Does a stack of two dielectric layers reflect at every angle up to 45°?

An infinite stack of period 1 has thicknesses d = 0.3 and 0.7 and permittivities ε = 2.5 and 4. Let ν be the period over the vacuum wavelength, and λ = (2πν)². Light that has angle θ in vacuum obeys −(p u′)′ = λ w u, with p = 1 and w = ε − sin²θ for TE waves, or p = 1/ε and w = 1 − sin²θ/ε for TM waves. The first gap runs from ν₁ to ν₂. Is any frequency in it for both polarizations and all θ ≤ 45°?

Bounds are rounded outwards (lower ones down, upper ones up). Percentages come from the printed numbers.

As θ grows w falls, so by min–max every edge rises, and only ν₂ at 0° and ν₁ at 45° matter. At 0° the two polarizations have the same bands, so start there with TE. The edges are the two lowest antiperiodic eigenvalues λⱼ = 1/xⱼ, and by Hadamard's theorem the period's transfer matrix has (2 + tr T)/4 = Π(1 − λxⱼ). A layer with r = d/p, m = wd and φ² = λrm multiplies (u, pu′) by [[cos φ, r sin φ/φ], [−λm sin φ/φ, cos φ]]. The running product T is a power series with exact rational coefficients, shown here cut short and rounded:

through layer | r | m | T₁₁ | T₁₂ | T₂₁ | T₂₂
1 | 0.3 | 0.75 | 1 − 0.1125λ + 0.0021094λ² | 0.3 − 0.01125λ | −0.75λ + 0.028125λ² | 1 − 0.1125λ + 0.0021094λ²
2 | 0.7 | 2.8 | 1 − 1.6175λ + 0.46361λ² | 1 − 0.61267λ | −3.55λ + 1.9928λ² | 1 − 1.9325λ + 0.57833λ²

The full, unrounded product has
(2 + tr T)/4 ≈ 1 − 0.8875 λ + 0.2604849 λ² − 0.03052293 λ³ + 0.001915141 λ⁴ − 7.476042×10⁻⁵ λ⁵ + …

The xⱼ are the Green's operator's eigenvalues, all positive, and Newton's identities give its traces sₙ = Σ xⱼⁿ:
s₁ = Σr Σm/4 = 1×3.55/4 = 0.8875
s₂ ≈ 0.8875 s₁ − 0.2604849 × 2 ≈ 0.2666865
s₃ ≈ 0.8875 s₂ − 0.2604849 s₁ + 0.03052293 × 3 ≈ 0.09707271
s₄ ≈ 0.8875 s₃ − 0.2604849 s₂ + 0.03052293 s₁ − 0.001915141 × 4 ≈ 0.03611276
s₅ ≈ 0.8875 s₄ − 0.2604849 s₃ + 0.03052293 s₂ − 0.001915141 s₁ + 7.476042×10⁻⁵ × 5 ≈ 0.01357827

Since x₁ ≤ s₁, ν₁ ≥ 0.168 (Lyapunov, Krein). The ratio sₙ/sₙ₋₁ bounds x₁ from below, being a weighted mean of the xⱼ. Likewise the roots of (s₃ − xs₂)(s₅ − xs₄) = (s₄ − xs₃)² are Ritz values, and bound x₁ and x₂ from below. From these s₂ to s₅, x² − 0.556533x + 0.0671629 ≈ 0, so x₁ ≥ 0.37960 and x₂ ≥ 0.176. Each leaves less of s₅ for the other: x₁⁵ + x₂⁵ ≤ s₅, with x₂ ≤ x₁, gives x₁ ≤ 0.42217 and x₂ ≤ 0.356. The exact traces confirm all four. Without rounding, in terms of ν = 1/(2π√x), and ending at other traces, against a true gap of about 0.02842 (uncertified, from the roots of 2 + tr T):

last trace | ν₁ | ν₂ | share of the gap proved
1 | ≥ 0.168 | ≥ 0.238 | none
2 | [0.221, 0.291] | ≥ 0.263 | none
3 | [0.234, 0.264] | ≥ 0.263 | none
4 | [0.241, 0.261] | [0.265, 0.827] | 14.1%
5 | [0.244, 0.259] | [0.266, 0.379] | 24.6%
6 | [0.2499, 0.2542] | [0.273, 0.292] | 66.2%
7 | [0.25173, 0.25227] | [0.2790, 0.2817] | 94.1%
8 | [0.251951, 0.252007] | [0.28021, 0.28055] | 99.2%
9 | [0.2519742, 0.2519797] | [0.280370, 0.280412] | 99.9%

For TM at 45°:

through layer | r | m | T₁₁ | T₁₂ | T₂₁ | T₂₂
1 | 0.75 | 0.24 | 1 − 0.09λ + 0.00135λ² | 0.75 − 0.0225λ | −0.24λ + 0.0072λ² | 1 − 0.09λ + 0.00135λ²
2 | 2.8 | 0.6125 | 1 − 1.6195λ + 0.41332λ² | 3.55 − 1.7180λ | −0.8525λ + 0.44320λ² | 1 − 1.4069λ + 0.34616λ²

The full, unrounded product has
(2 + tr T)/4 ≈ 1 − 0.75659375 λ + 0.1898695 λ² − 0.01903489 λ³ + 0.001021959 λ⁴ − 3.413694×10⁻⁵ λ⁵ + …

s₁ = Σr Σm/4 = 3.55×0.8525/4 = 0.75659375
s₂ ≈ 0.75659375 s₁ − 0.1898695 × 2 ≈ 0.1926951
s₃ ≈ 0.75659375 s₂ − 0.1898695 s₁ + 0.01903489 × 3 ≈ 0.05924250
s₄ ≈ 0.75659375 s₃ − 0.1898695 s₂ + 0.01903489 s₁ − 0.001021959 × 4 ≈ 0.01854943
s₅ ≈ 0.75659375 s₄ − 0.1898695 s₃ + 0.01903489 s₂ − 0.001021959 s₁ + 3.413694×10⁻⁵ × 5 ≈ 0.005851446

From these s₂ to s₅, x² − 0.442438x + 0.0397607 ≈ 0, so x₁ ≥ 0.31701 and x₂ ≥ 0.125. Then x₁ ≤ 0.35728 and x₂ ≤ 0.306. The exact traces confirm all four. Without rounding, in terms of ν = 1/(2π√x), and ending at other traces, against a true gap of about 0.024236:

last trace | ν₁ | ν₂ | share of the gap proved
1 | ≥ 0.182 | ≥ 0.258 | none
2 | [0.240, 0.316] | ≥ 0.285 | none
3 | [0.254, 0.288] | ≥ 0.286 | none
4 | [0.261, 0.285] | [0.287, 0.972] | 8.25%
5 | [0.266, 0.283] | [0.288, 0.450] | 20.6%
6 | [0.2719, 0.2793] | [0.292, 0.319] | 52.4%
7 | [0.2753, 0.2765] | [0.2981, 0.3021] | 89.1%
8 | [0.27578, 0.27590] | [0.29981, 0.30030] | 98.7%
9 | [0.275831, 0.275843] | [0.300040, 0.300100] | 99.8%

So ν₁ at 45° lies in [0.275831, 0.275843] for TM, and nine traces likewise put it in [0.26967, 0.26968] for TE, against [0.280370, 0.280412] for ν₂ at 0°. Hence 0.275843 < ν < 0.280370 is in the gap throughout, which is 16% of the gap proved at 0°.